The π population of C4 in [NH₂CHCHCHCHCHNH₂]⁺ from density matrices under an energy cap

C₅H₉N₂⁺ is the planar all-trans zigzag NH₂–CH–CH–CH–CH–CH–NH₂, numbered 1 to 7 in that order. Its chain bonds lie in the yz plane at ±30° to +y, with the even atoms towards +z, and all its angles are 120°. Its bonds, and their symmetric copies, are N1–C2 = 1.33, C2–C3 = 1.40, C3–C4 = 1.40, N–H = 1.01 and C–H = 1.09 Å. Ĥ is the Coulomb Hamiltonian of 8 π electrons (44 more are frozen) in 7 orbitals: π₁² π₂² π₃² π₄² of Hartree–Fock (RHF) in cc-pVDZ, and the 3 virtual π combinations closest to the STO-3G space. Its rounded integrals define a finite-basis problem, not the continuum one. Energies are in mEh, with totals counted from E(RHF) = −303.284 Eh. The Fock levels are π₁ −687 (24% each on N1 and N7), π₂ −675 (31% each on N1 and N7), π₃ −568 (30% on C4), π₄ −436 (31% each on C3 and C5), π₅ −26 (33% on C4), π₆ 131 (29% each on C2 and C6) and π₇ 244 (31% on C4). Percentages are uncertified weights of orbitals on atoms and, below, of vectors in excitations i → a of the RHF determinant (only the largest are listed).

ψ is the lowest of 254 ¹A₁ states (in C₂v), and A is the π population of C4, the number of electrons in its atomic orbital. Operators are projected on these states. Atomic orbitals are the valence STO-3G functions, projected on the active orbitals and Löwdin-orthogonalized. Enclose ⟨A⟩ in ψ by semidefinite programs over the 353 elements of the one- and two-electron density matrices, given the electron number N, the spin S and an upper bound U on the energy. Bounds are rounded outwards. Widths are taken from the printed bounds; other table entries, intermediate steps and diagnostics use unrounded values.

The one-electron matrix of A has the rounded eigenvalues 0 (×6), 1. Filling the unrounded ones from either end with 4 pairs gives A₋ = 0 ≤ A ≤ A₊ = 2. Shell by shell, RHF gives 2×0.0627 (π₁) + 2×0.3042 (π₃) ≈ 0.734. Every state has ⟨O†O⟩ ≥ 0 for O ~ aa (D), a†a† (Q) and a†a (G), and ⟨O†O + OO†⟩ ≥ 0 for aaa (T1) and a†aa (T2). For O ~ a†a that keep its spin and spatial symmetry, the eigenstate ψ also obeys 9 Brillouin equations ⟨[Ĥ, O]⟩ = 0 (B) and, being the lowest, stability, ⟨[O†, [Ĥ, O]]⟩ ≥ 0 (St). So ⟨A⟩ lies between the extremes of A over all density matrices that pass these tests and have ⟨Ĥ⟩ ≤ U; no gap is needed. With U = −45.63, from full CI, verified dual solutions give these intervals, whose widths are in units of 0.0489, the distance from RHF's 0.7337 to the uncertified true 0.7826:
conditions | largest block | seconds | energy ≥ | ⟨A⟩ | width
D and occupations ≤ 2 | 16 | 0.34 | −2953 | [A₋, A₊] | 41
DQ | 16 | 0.58 | −298 | [0.38, 1.91] | 31
DQG | 25 | 1.2 | −57 | [0.60, 1.00] | 8.2
DQG + B | 25 | 1.1 | −57 | [0.73, 0.88] | 3.1
DQG + T1 + T2 | 172 | 32 | −45.79 | [0.759, 0.807] | 0.98
DQG + T1 + T2 + B | 172 | 30 | −45.79 | [0.774, 0.792] | 0.37

B removes 62% of the DQG width. It cannot raise the energy bound, since the relaxed set is closed under orbital rotations. T1 and T2 take the distance from that bound to U from 11.37 to 0.16, for which a square-root law predicts a width of 0.4×√(0.16/11.37) ≈ 0.047; it is 0.048. Keeping occupations between 0 and 2, DQG + B gives [0.71, 0.93] without D, [0.69, 0.99] without Q and [0.54, 1.70] without G.

On states of this N and S, with the squares O†O sorted by O's spin, the DQG certificates read, with rounded multipliers, A − 0.60 ⪰ 0.00856(U − Ĥ) + squares, whose mean in ψ includes 30% from singlet G, 27% from triplet G and 26% from singlet D; and 1.00 − A ⪰ 0.00864(U − Ĥ) + squares, whose mean in ψ includes 40% from singlet Q, 22% from singlet G and 19% from singlet D. DQG's extreme one-electron density matrices (uncertified) differ most in:
element | of A | at the minimum | in ψ | at the maximum
π₃–π₅ | 0.316 | −0.094 | 0.057 | 0.221
π₃–π₇ | 0.305 | −0.080 | 0.012 | 0.102
π₁–π₅ | 0.143 | −0.093 | −0.035 | 0.008
π₁–π₇ | 0.138 | −0.016 | 0.015 | 0.056
The minimum has |⟨[Ĥ, O]⟩| = 140 for the rotation of π₃ into π₅, and a violated doublet T2 condition, led by a†(π₅) a(π₆) a(π₄). The maximum has |⟨[Ĥ, O]⟩| = 140 for the rotation of π₃ into π₇, and a violated doublet T2 condition, led by a†(π₄) a(π₃) a(π₇).

Looser caps give these intervals, beside the extremes over genuine states under the same cap:
cap U | all ¹A₁ states (uncertified) | DQG | DQG + B | DQG + B + St
none | – | [A₋, A₊] | [A₋, A₊] | [0.03, A₊]
0 (RHF) | [0.39, 1.18] | [0.37, 1.24] | [0.64, 1.01] | [0.64, 1.01]
−43.5 (CISD) | [0.70, 0.87] | [0.59, 1.02] | [0.73, 0.89] | [0.73, 0.89]
−45.63 (full CI) | [0.7798, 0.7854] | [0.60, 1.00] | [0.73, 0.88] | [0.73, 0.88]

Under the RHF cap, DQG + B gives a narrower interval than perfect knowledge of which density matrices belong to states would. The RHF value, 0.7337, is first excluded by DQG + T1 + T2, and DQG + T1 + T2 + B proves that correlation in this space raises ⟨A⟩ by 0.040 to 0.059.